The magnetization curve of a spin-½ Heisenberg strip with four sites, two triangles and one pendant spin per cell

Each cell n ∈ ℤ has spins aₙ, bₙ, cₙ and dₙ of length ½ (ħ = 1), and

H = H₀ − h Sᶻ_total, with H₀ = Σₙ [aₙ·bₙ + aₙ·cₙ + aₙ·aₙ₊₁ + bₙ·cₙ + cₙ·dₙ + cₙ·aₙ₊₁].

Bound M, the ground state's Sᶻ per cell, for h ≥ 0.

Bounds on energies, M and h are rounded outwards (lower ones down, upper ones up). Widths come from the printed bounds.

Let e(h) be the ground-state energy per cell. At h = 2.1, the translates of

K = a₁·b₁ + a₁·c₁ + a₁·a₂ + b₁·c₁ + c₁·d₁ + c₁·a₂ − 1.25 aᶻ₁ − 0.85 aᶻ₂ − 2.1 bᶻ₁ − 2.1 cᶻ₁ − 2.1 dᶻ₁

add up to H. The lowest sectors of K begin at −1.333 for total Sᶻ = −½ (10 states), −2.994 for ½ (10), −3.482 for 3/2 (5) and −2.7 for 5/2 (1). So e(2.1) ≥ −3.482.

Below, L ≤ e comes in the same way from clusters of up to ten spins, with the best added operator that cancels between translates. These are separate certificates, which are not printed, and L(2.1) = −3.299 improves on the bound from K. A matrix-product state with ⟨H₀⟩ ≤ ε and magnetization m (both rounded safely) gives e ≤ U = ε − hm, rounded up. Reversing all spins shows that M ≥ 0 for h > 0. A ground state at h is a trial state at h′, so (h′ − h)M ≤ U(h) − L(h′), and the best h′ on each side gives the last column. A cluster certificate proves M = 2 for h > 3.603.

h | ε | m | U | L | proved M
0 | −1.7646 | 0 | −1.7646 | −1.796 | within ±0.24
0.3 | −1.7002 | 0.3157 | −1.7949 | −1.835 | 0 to 0.62
0.6 | −1.6092 | 0.5327 | −1.9288 | −1.986 | 0.31 to 0.72
0.9 | −1.535 | 0.6322 | −2.1039 | −2.166 | 0.44 to 0.80
1.2 | −1.409 | 0.7509 | −2.31 | −2.358 | 0.54 to 0.91
1.5 | −1.0771 | 1 | −2.5771 | −2.581 | 0.73 to 1.02
1.8 | −1.0771 | 1 | −2.8771 | −2.8824 | 0.98 to 1.41
2.1 | −0.0943 | 1.5 | −3.2443 | −3.299 | 1.20 to 1.62
2.4 | −0.0943 | 1.5 | −3.6943 | −3.749 | 1.35 to 1.68
2.7 | 0.1163 | 1.5824 | −4.1561 | −4.214 | 1.42 to 1.72
3 | 0.3295 | 1.6572 | −4.6421 | −4.705 | 1.49 to 1.77
3.3 | 0.6191 | 1.7489 | −5.1522 | −5.203 | 1.56 to 1.83
3.6 | 1.41513 | 1.97643 | −5.70001 | −5.70086 | 1.65 to 1.99997
3.9 | 1.5 | 2 | −6.3 | −6.3 | 2

The trial energy −1.0771 − h exceeds L(1.5) by at most 0.0039 and L(1.8) by at most 0.0053, so 1 − 0.0039/(h − 1.5) ≤ M ≤ 1 + 0.0053/(1.8 − h) in between. For 1.575 ≤ h ≤ 1.725, this keeps M within 0.94 to 1.08, where 1 is 1/2 of saturation. The trial state at h = 1.5 has, averaged over n, ⟨aᶻₙ⟩ = 0.280, ⟨bᶻₙ⟩ = 0.425, ⟨cᶻₙ⟩ = −0.150, ⟨dᶻₙ⟩ = 0.445, ⟨aₙ·bₙ⟩ = 0.072, ⟨aₙ·cₙ⟩ = −0.066, ⟨aₙ·aₙ₊₁⟩ = 0.048, ⟨bₙ·cₙ⟩ = −0.306, ⟨cₙ·dₙ⟩ = −0.287 and ⟨cₙ·aₙ₊₁⟩ = −0.538.

The trial states stay at m ≈ 3/2 (3/4 of saturation) from h = 2.1 to 2.4, but with U − L up to 0.0547 there, M is held only loosely. The trial state at h = 2.1 has, averaged over n, ⟨aᶻₙ⟩ = 0.114, ⟨bᶻₙ⟩ = 0.478, ⟨cᶻₙ⟩ = 0.411, ⟨dᶻₙ⟩ = 0.496, ⟨aₙ·bₙ⟩ = −0.034, ⟨aₙ·cₙ⟩ = −0.030, ⟨aₙ·aₙ₊₁⟩ = −0.289, ⟨bₙ·cₙ⟩ = 0.184, ⟨cₙ·dₙ⟩ = 0.186 and ⟨cₙ·aₙ₊₁⟩ = −0.112.

At h = 1.8, the rows 1.5 and 2.1 give (−2.581 + 2.8771)/0.3 ≤ M ≤ (−2.8771 + 3.299)/0.3. That interval depends on the cluster (a run of sites in the order a₁, b₁, c₁, d₁, a₂, …) as follows. The row a₁…a₂ beats the −3.482 of K on the same cluster, because K has only simple weights and no other added operator.

best of up to three clusters of each length, by the sum of both L | L(1.5) | L(2.1) | M(1.8) | width, as a part of saturation | time
a₁…a₂ | −2.672 | −3.481 | 0.68 to 2 | 66% | 0.07 s
a₁…b₂ | −2.66 | −3.455 | 0.72 to 1.93 | 61% | 0.1 s
a₁…c₂ | −2.637 | −3.452 | 0.80 to 1.92 | 56% | 0.2 s
b₁…a₃ | −2.621 | −3.452 | 0.85 to 1.92 | 54% | 0.3 s
a₁…a₃ | −2.5812 | −3.3 | 0.98 to 1.41 | 22% | 1 s
first table (up to 10 spins) | −2.581 | −3.299 | 0.98 to 1.41 | 22% | 7 s

The rounded table can't prove an exactly flat plateau, but it limits how wide one can be. A state of magnetization M has ⟨H₀⟩ ≥ L + hM for every row of the first table. To be a ground state it must lie at or below every trial energy, which is possible only between the fields listed here for chosen values of M.

M | ⟨H₀⟩ ≥ | lowest h | highest h
0 | −1.796 | 0 | (−1.7002 + 1.796)/0.3157 ≤ 0.31
1 | −1.081 | (−1.081 + 1.409)/(1 − 0.7509) ≥ 1.31 | (−0.0943 + 1.081)/(1.5 − 1) ≤ 1.98
3/2 | −0.149 | (−0.149 + 1.0771)/(1.5 − 1) ≥ 1.85 | (0.3295 + 0.149)/(1.6572 − 1.5) ≤ 3.05